Two bosons in a one-dimensional trap with a point barrier

Two identical bosons A of mass 1 move on a continuous line, each in a harmonic trap with ħ = ω = 1, at whose centre sits a fixed point barrier B. Pairs repel by gδ(x − x′), with g(AA) = 1 and g(AB) = 3. E is the lowest level of odd parity.

Bounds are rounded outwards (lower ones down, upper ones up). Gaps come from the printed numbers.

In mass-scaled coordinates this is a plane oscillator, where a pair of reduced mass μ makes a δ line of strength γ = g√μ: 1√(1/2) = 0.70711 for AA and 3√1 = 3.0000 for AB. Each ordering fills a wedge of angle φ, with cos²φ = (1/2) × 1/1² = 1/2 (45.00°) for AAB and φ = 90° for ABA. Free levels are 2, 4, 4, 6, 6, 6, 8, 8, …, and hard cores on all three pairs give 1 + 180°/45.00° in AAB, so 2 ≤ E ≤ 5.

In the free state with (1, 0) quanta along and across AA, √π V = 0.70711 + 2 × 3.0000 × 1/2 ≈ 3.707, so first order estimates 2 + 3.707/√π = 4.091.

Weinstein weakens each line by letting it act on only n Hermite modes. With G their free resolvent, each negative eigenvalue of 1/γ + G(ε) is a level lifted above ε. Take ε = 3.07 and the mode x exp(−x²/2), which leaves 1.57 for the motion across. On one line G = Γ(−0.535)/2Γ(−0.035) = 0.0610. Between lines whose directions differ by θ, √π G = Σⱼ C(2j, j) 4⁻ʲ cos²ʲ⁻¹θ (cos²θ − 2j sin²θ)/(2j + 2 − ε):
AA and AB, θ = 45.00°: √(1/2) × [−1/1.07 − (1/4)/0.93 − (9/32)/2.93 − (25/128)/4.93 − (245/2048)/6.93 + …], so the whole series gives G = −0.5468
AB and the other AB, θ = 180° − 90.00°: G = 0 at a right angle.
On AA and the normalized sum of the AB modes (whose coupling to AA gains √2), 1/γ + G = [[1.4142 + 0.0610, −0.7733], [−0.7733, 0.3333 + 0.0610 + 0]], with eigenvalues −0.0087 and 1.88. Of one free level under 3.07, none can stay, so E ≥ 3.07. At 3.12, [[1.518, −0.760], [−0.760, 0.437]] lifts zero of one, too few.

Rayleigh–Ritz with polynomials in each wedge's polar coordinates gives upper bounds. Gaps are relative to the shift from 2, about 1.14.
n | trial functions | lower | upper | gap | time
1 | 4 | 3.07 | 3.42 | 31% | 90 ms
2 | 12 | 3.1356 | 3.1417 | 0.54% | 90 ms
4 | 40 | 3.13909 | 3.13948 | 0.034% | 0.095 s
8 | 84 | 3.139421 | 3.139472 | 0.0045% | 0.15 s
16 | 180 | 3.1394635 | 3.1394711 | 0.00067% | 0.32 s
32 | 288 | 3.1394698 | 3.1394711 | 0.00011% | 0.79 s
So 3.1394698 ≤ E ≤ 3.1394711. Eight modes give 2.688 without AA (whose trial ⟨V⟩ is 0.359) and 2.306 without AB (whose trial ⟨V⟩ is 0.290).

The same methods enclose the other low levels of this symmetry.
level | free | bounds (lower at n = 8) | all cores hard
second | 4 | [4.648407, 4.648410] | 1 + 360°/90.00° ≈ 5.000 in ABA
third | 4 | [5.04721, 5.04741] | 3 + 180°/45.00° ≈ 7.000 in AAB
fourth | 6 | [6.590987, 6.590997] | 3 + 360°/90.00° ≈ 7.000 in ABA
fifth | 6 | [6.877509, 6.877511] | 5 + 180°/45.00° ≈ 9.000 in AAB
sixth | 6 | [6.97838, 6.97885] | 1 + 360°/45.00° ≈ 9.000 in AAB

Scaling all couplings:
g(AA), g(AB) | lower at n = 16 | upper
0.1, 0.3 | 2.1928397 | 2.1928399
0.5, 1.5 | 2.7329118 | 2.7329147
2, 6 | 3.618220 | 3.618232
10, 30 | 4.5788537 | 4.5788561